Ising model on the square-hexagon-dodecagon lattice, with J₁, J₁′, J₂, J₃ and J₄

The infinite square-hexagon-dodecagon lattice has sites (1,−4), (3,−4), (4,−3), (4,−1), (−4,1), (3,1), (4,2), (−4,3), (1,3), (−3,4), (−1,4), (2,4), repeated with periods (5,5) and (−5,10), with metric R² = x² + xy + y². Each site has a spin σ = ±1, and H = Σ J σᵢσⱼ, counting each pair once, with couplings labelled by symmetry class.

class | R² | example | pairs per site
1 | 3 | (3,1) to (4,2) | 1/2
1′ | 3 | (4,−1) to (3,1) | 1/2
2 | 4 | (3,1) to (1,3) | 1/2
3 | 7 | (4,2) to (1,3) | 1/2
4 | 9 | (3,1) to (6,1) | 1

Bound the ground-state energy per site, E₀, for (J₁, J₁′, J₂, J₃, J₄) = (6, 6, 5, 2, 4), (5, −5, −2, −1, 1), (20, −17, −8, −11, 10) and (6, 1, 5, 2, 2).

With spatial averages C = ⟨σᵢσⱼ⟩, the energy per site is E = (1/2)J₁C₁ + (1/2)J₁′C₁′ + (1/2)J₂C₂ + (1/2)J₃C₃ + J₄C₄. An inequality that holds in every state of a small cluster can be averaged over all the cluster's symmetry images. That makes it a linear constraint on these moments in any configuration, periodic or not. Below, a, b, c, … are the values on a cluster's sites, in order, and brackets give the classes of their pairs. Each step adds a constraint that the last optimum violates, and minimizes E again. The steps were picked from a wider search, with the final certificate known.

For (6, 6, 5, 2, 4), E = 3C₁ + 3C₁′ + (5/2)C₂ + C₃ + 4C₄. Term by term, E ≥ −27/2 at the moments (C₁, C₁′, C₂, C₃, C₄) = (−1, −1, −1, −1, −1).
On the triangle a (4,−1), b (3,1), c (4,2) [bc in class 1; ab in 1′; ac in 4], ⟨(a+b+c)²⟩ = 3 + 2C₁ + 2C₁′ + 2C₄ ≥ 1, as the sum is odd, so L₁ = 1 + C₁ + C₁′ + C₄ ≥ 0. It was −2 at the last optimum; now linear programming gives E ≥ −15/2 at (−1, 1, −1, −1, −1).
On the equilateral triangle a (6,−2), b (3,1), c (6,1) [all pairs in class 4], (a+b+c)² ≥ 1 gives L₂ = 1 + 3C₄ ≥ 0. It was −2; now E ≥ −41/6 at (−1, 1/3, −1, −1, −1/3).
On (3,1), (4,2), (1,3) [ab in 1; ac in 2; bc in 3], (a+b+c)² ≥ 1 gives L₃ = 1 + C₁ + C₂ + C₃ ≥ 0. It was −2; now E ≥ −37/6 at (1/3, −1, −1, −1/3, −1/3).
The certificate is E + 37/6 = 2L₁ + (2/3)L₂ + L₃ + (1 + C₁′) + (3/2)(1 + C₂), in which no term is negative. From above, a search of periodic cells suggests σ = −1 only at (2,−11), (1,−7), (4,−6), (4,−1), (−12,1), (8,1), (−6,2), (4,2), (1,3), (−3,4), (1,6), (1,11), with periods (5,5), (15,−15) (24-site cell). Per cell 4 of 12, 12 of 12, 12 of 12, 8 of 12 and 16 of 24 pairs are antiparallel, which matches the optimum, so E₀ = −37/6.
Relative to the ordering energy (a uniformly random configuration’s energy minus this one’s), 37/6, the gap went 119%, 22%, 11%, 0, and dropping one constraint reopens it to 43% (L₁), 22% (L₂) or 11% (L₃). For general couplings the multipliers are (J₁ − J₃)/2 on L₁, (J₃ + 2J₄ − J₁)/6 on L₂, J₃/2 on L₃, (J₁′ + J₃ − J₁)/2 on (1 + C₁′) and (J₂ − J₃)/2 on (1 + C₂). Varying J₄ alone, the proof holds for J₄ ≥ 2. Below 2 the structure is beaten by σ = −1 only where 4x − y ≡ 1, 2, 13, 14 mod 15 (12-site cell), with moments (−1, −1, −1, 1, 1).

For (5, −5, −2, −1, 1), E = (5/2)C₁ − (5/2)C₁′ − C₂ − (1/2)C₃ + C₄. With L₁ to L₃, E ≥ −41/6 at (−1, 1, 1, 1, −1/3).
On the sites of L₃, (a+b−c)² ≥ 1 gives L₄ = 1 + C₁ − C₂ − C₃ ≥ 0. It was −2; now E ≥ −35/6 at (−1, 1, 1, −1, −1/3).
On the sites of L₁, (b+c−a)² ≥ 1 gives L₅ = 1 + C₁ − C₁′ − C₄ ≥ 0. It was −2/3; now E ≥ −9/2 at (−1/3, 1, 1, −1/3, −1/3).
The certificate is E + 9/2 = L₂ + (1/2)L₄ + 2L₅ + (1/2)(1 − C₁′) + (1/2)(1 − C₂). Take σ = −1 only where x − y ≡ 2, 5, 7, 23, 25, 28 mod 30 (24-site cell). Per cell 8 of 12, 0 of 12, 0 of 12, 8 of 12 and 16 of 24 pairs are antiparallel, which matches the optimum, so E₀ = −9/2.
Relative to the ordering energy, 9/2, the gap went 52%, 30%, 0, and dropping one constraint reopens it to 44% (L₂), 15% (L₄) or 30% (L₅). As C₁ = −1/3 + (1/3)L₂ + L₅ − (1 − C₁′), any configuration within ε of E₀ has −1/3 − 2ε ≤ C₁ ≤ −1/3 + (1/2)ε.

For (20, −17, −8, −11, 10), E = 10C₁ − (17/2)C₁′ − 4C₂ − (11/2)C₃ + 10C₄. With L₁ to L₅, E ≥ −58/3 at (−1/3, 1, −1/3, 1, −1/3).
The certificate is E + 58/3 = (16/3)L₂ + 4L₄ + 6L₅ + (5/2)(1 − C₁′) + (3/2)(1 − C₃). Take σ = +1 only where x − y ≡ 7, 8 mod 15 (12-site cell). Per cell 4 of 6, 0 of 6, 4 of 6, 0 of 6 and 8 of 12 pairs are antiparallel, which matches the optimum, so E₀ = −58/3.
Relative to the ordering energy, 58/3, dropping one constraint reopens the gap to 55% (L₂), 33% (L₄) or 21% (L₅). For general couplings the multipliers are (J₁ + J₂ + 2J₄)/6 on L₂, −J₂/2 on L₄, (J₁ + J₂)/2 on L₅, (−J₁ − J₁′ − J₂)/2 on (1 − C₁′) and (J₂ − J₃)/2 on (1 − C₃). Varying J₄ alone, the proof holds for J₄ ≥ −6. Below −6 the structure is beaten by σ = +1 everywhere, with moments (1, 1, 1, 1, 1).

For (6, 1, 5, 2, 2), E = 3C₁ + (1/2)C₁′ + (5/2)C₂ + C₃ + 2C₄. With L₁ to L₅, E ≥ −5 at (−1, 1/3, −1, 1, −1/3).
The certificate is E + 5 = (1/2)L₁ + (1/2)L₂ + L₃ + (3/2)(1 + C₁) + (3/2)(1 + C₂). Take σ = −1 only at (4,−1), (6,1), (4,2), (1,3), (−1,4), (1,6), with periods (5,5), (−5,10) (12-site cell). Per cell 6 of 6, 2 of 6, 6 of 6, 0 of 6 and 8 of 12 pairs are antiparallel, which matches the optimum, so E₀ = −5.
Relative to the ordering energy, 5, dropping one constraint reopens the gap to 13% (L₁), 20% (L₂) or 40% (L₃). For general couplings the multipliers are J₁′/2 on L₁, (2J₄ − J₁′)/6 on L₂, J₃/2 on L₃, (J₁ − J₁′ − J₃)/2 on (1 + C₁) and (J₂ − J₃)/2 on (1 + C₂). Varying J₁′ alone, the proof holds for 0 ≤ J₁′ ≤ 4. Above 4 the structure is beaten by σ = −1 only where 4x − y ≡ 1, 2, 13, 14 mod 15 (12-site cell), with moments (−1, −1, −1, 1, 1).

The searches whose results were kept took 0.3 s.